Free energy of the Ising model with couplings of both signs on the stacked Lieb lattice with two types of bond

The infinite stacked Lieb lattice has sites A, B and C in each cell (x,y,z). With a bare letter meaning cell 0, the bonds of type 1 are the translates of A–B, A–B(−1,0,0), A–C and A–C(0,−1,0); those of type 2 are the translates of A–A(0,0,1), B–B(0,0,1) and C–C(0,0,1). Each site has a spin + or −, and δᵢⱼ is 1 for equal spins and 0 otherwise. The Boltzmann weight has a factor (11/10)^δᵢⱼ for each bond of type 1 and (1/5)^δᵢⱼ for each bond of type 2. Up to a shift of the energy's zero, that is H = −ΣJσᵢσⱼ with βJ₁ = 0.048 and βJ₂ = −0.805. Z sums these weights on a box of N sites with free boundaries. Bound p = lim (ln Z)/N, which is −βf per site.

Bounds are rounded outwards (lower ones down, upper ones up). Gaps and percentages come from the printed numbers.

Label sublattices by z mod 2, and give the states +, − independent probabilities (25/26, 1/26) on A₀; (1/26, 25/26) on A₁; (20/21, 1/21) on B₀ and C₀; (1/21, 20/21) on B₁ and C₁. By Gibbs–Bogoliubov, p is at least any state's entropy plus its mean log weight, here 0.18197 + 1.22344 ln(11/10) + 0.08512 ln(1/5), so p ≥ 0.1615.

Order the sites by z, then y, then x, then letter, and write the weight as a product of one factor W per site, which depends on that site and on a few earlier ones, its shield. Summing over the last site turns its W into a number R(shield), and so on backwards, so each site multiplies Z by between min R and max R. Moving a positive factor from some sites in one W to their translates in another leaves p unchanged, and can make R more even. Each site is numbered 0, and its shield 1, 2, … is the first k of its list, but always includes those before the semicolon, with which it interacts.
A: B(−1,0,0), C(0,−1,0), A(0,0,−1); C(0,0,−1), B(0,0,−1), A(0,1,−1), A(1,0,−1), A(−1,0,0), A(0,−1,0), C(1,−1,0), B(0,1,−1), C(1,0,−1)
B: A, B(0,0,−1); A(1,0,−1), C(1,−1,0), B(1,0,−1), C(1,0,−1), C(0,−1,0), B(−1,0,0), C(0,0,−1), A(1,1,−1), A(2,0,−1), A(1,−1,0)
C: A, C(0,0,−1); A(0,1,−1), B(−1,1,−1), B(0,1,−1), C(0,1,−1), B, B(−1,0,0), C(0,−1,0), A(1,1,−1), A(0,2,−1), A(−1,1,−1)
Shield states are listed up to reversing all spins.

With nothing moved, only the sites that interact with site 0 matter.
A: W = (11/10)^(δ₀₁ + δ₀₂) · (1/5)^δ₀₃, so R(+++) = 121/500 + 1 = 621/500, R(++−) = 121/100 + 1/5 = 141/100, R(+−+) = R(+−−) = 11/50 + 11/10 = 33/25.
B: W = (11/10)^δ₀₁ · (1/5)^δ₀₂, so R(++) = 11/50 + 1 = 61/50, R(+−) = 11/10 + 1/5 = 13/10.
C: W = (11/10)^δ₀₁ · (1/5)^δ₀₂, so R(++) = 11/50 + 1 = 61/50, R(+−) = 11/10 + 1/5 = 13/10.
Hence 621/500 × 61/50 × 61/50 ≤ e^(3p) ≤ 141/100 × 13/10 × 13/10, and 0.204 ≤ p ≤ 0.290.

At k = 3, move factors from 1,3 of A to 0,3 of B; 2,3 of A to 0,3 of C; 2,3 of B to 1,0 of A and 2,3 of C to 2,0 of A.
A: W = (11/10)^(δ₀₁ + δ₀₂) · (1/5)^δ₀₃ · (9/8)^(δ₁₃ + δ₂₃) · (13/12)^(δ₀₁ + δ₀₂), so R(+++) = 0.359 + 1.266 = 1.625, R(++−) = 1.420 + 0.200 = 1.620, R(+−+) = R(+−−) = 0.268 + 1.341 = 1.609.
B: W = (11/10)^δ₀₁ · (1/5)^δ₀₂ · (8/9)^δ₀₃ · (12/13)^δ₂₃, so R(+++) = 176/975 + 12/13 = 1076/975, R(++−) = 11/50 + 8/9 = 499/450, R(+−+) = 44/45 + 1/5 = 53/45, R(+−−) = 66/65 + 32/195 = 46/39.
C: W = (11/10)^δ₀₁ · (1/5)^δ₀₂ · (8/9)^δ₀₃ · (12/13)^δ₂₃, so R(+++) = 176/975 + 12/13 = 1076/975, R(++−) = 11/50 + 8/9 = 499/450, R(+−+) = 44/45 + 1/5 = 53/45, R(+−−) = 66/65 + 32/195 = 46/39.
Hence, rounding outwards, 1.608 × 1076/975 × 1076/975 ≤ e^(3p) ≤ 1.626 × 46/39 × 46/39, and 0.224 ≤ p ≤ 0.273.

At k = 4, move factors from 1,3 of A to 0,3 of B; 2,3 of A to 0,3 of C; 3,4 of A to 1,0 of C; 2,3 of B to 1,0 of A; 1,2 of C to 0,4 of A and 2,3 of C to 2,0 of A.
A: W = (11/10)^(δ₀₁ + δ₀₂) · (1/5)^δ₀₃ · (10/9)^δ₁₃ · (19/17)^δ₂₃ · (12/13)^δ₃₄ · (15/14)^δ₀₁ · (8/9)^δ₀₄ · (14/13)^δ₀₂, so R(++++) = 1.431, R(+++−) = 1.451, R(++−+) = 1.441, R(++−−) = 1.289 + 0.164 = 1.453, R(+−++) = 0.215 + 1.215 = 1.430, R(+−+−) = 1.432, R(+−−+) = 1.436, R(+−−−) = 1.433.
B: W = (11/10)^δ₀₁ · (1/5)^δ₀₂ · (9/10)^δ₀₃ · (14/15)^δ₂₃, so R(++++) = R(+++−) = 0.185 + 0.933 = 1.118, R(++−+) = R(++−−) = 0.220 + 0.900 = 1.120, R(+−++) = R(+−+−) = 0.990 + 0.200 = 1.190, R(+−−+) = R(+−−−) = 1.027 + 0.168 = 1.195.
C: W = (11/10)^δ₀₁ · (1/5)^δ₀₂ · (17/19)^δ₀₃ · (13/12)^δ₀₁ · (9/8)^δ₁₂ · (13/14)^δ₂₃, so R(++++) = R(+++−) = 0.2228 + 1.0446 ≈ 1.267, R(++−+) = R(++−−) = 0.268 + 1.007 = 1.275, R(+−++) = R(+−+−) = 1.066 + 0.200 = 1.266, R(+−−+) = R(+−−−) = 1.107 + 0.166 = 1.273.
Hence, rounding outwards, 1.429 × 1.118 × 1.266 ≤ e^(3p) ≤ 1.453 × 1.195 × 1.275, and 0.234 ≤ p ≤ 0.265.

Next, arbitrary moved factors are optimized for each side separately, the lower one by a local search. The upper bound is then the Markov entropy decomposition, which replaces the entropy per site by that of a site given its shield. Gaps are relative to Δ = p + 0.0480, the gain over uniformly random states, which is 0.298 at the midpoint of the best bounds.
k | shield states | p ≥ | p ≤ | gap/Δ | time
2 | 8 | 0.204 | 0.290 | 29% | 0.08 s
3 | 12 | 0.225 | 0.271 | 15% | 0.09 s
4 | 24 | 0.236 | 0.262 | 8.7% | 0.09 s
5 | 48 | 0.2464 | 0.2536 | 2.4% | 0.1 s
6 | 96 | 0.2472 | 0.2532 | 2.0% | 0.1 s
8 | 384 | 0.2483 | 0.2516 | 1.1% | 0.2 s
10 | 1,536 | 0.2492 | 0.2506 | 0.47% | 0.8 s
12 | 6,144 | 0.2493 | 0.2505 | 0.40% | 4 s

Adding B(0,0,−1) for A, B(1,0,−1) for B and B(0,1,−1) for C at k = 5 divides the gap by 3.6, while adding A(0,1,−1) for A, C(1,0,−1) for B and C(0,1,−1) for C at k = 6 removes 17% of it. The Bethe approximation, 0.2474, lies 0.64% of Δ below the best lower bound. At k = 8, the upper bound is 0.290 with nothing moved, no better with one-site factors, 0.2518 with pairs, no better with triples and 0.2516 with four-site factors, as with all factors.

The local distribution that attains the k = 12 upper bound has, uncertified, ⟨δᵢⱼ⟩ = 0.577 on type 1 and ⟨δᵢⱼ⟩ = 0.162 on type 2, against 0.918 and 0.085 in the product state. With the weight (1/5)^(δᵢⱼ) changed to w^(δᵢⱼ), w = 2/11 gives p ≤ 0.2357 and w = 11/50 gives p ≤ 0.2665. As p is convex in ln w, with slope ⟨δᵢⱼ⟩ on type 2, chords to p ≥ 0.2493 prove 0.142 ≤ ⟨δᵢⱼ⟩ ≤ 0.181, averaged over bonds of type 2.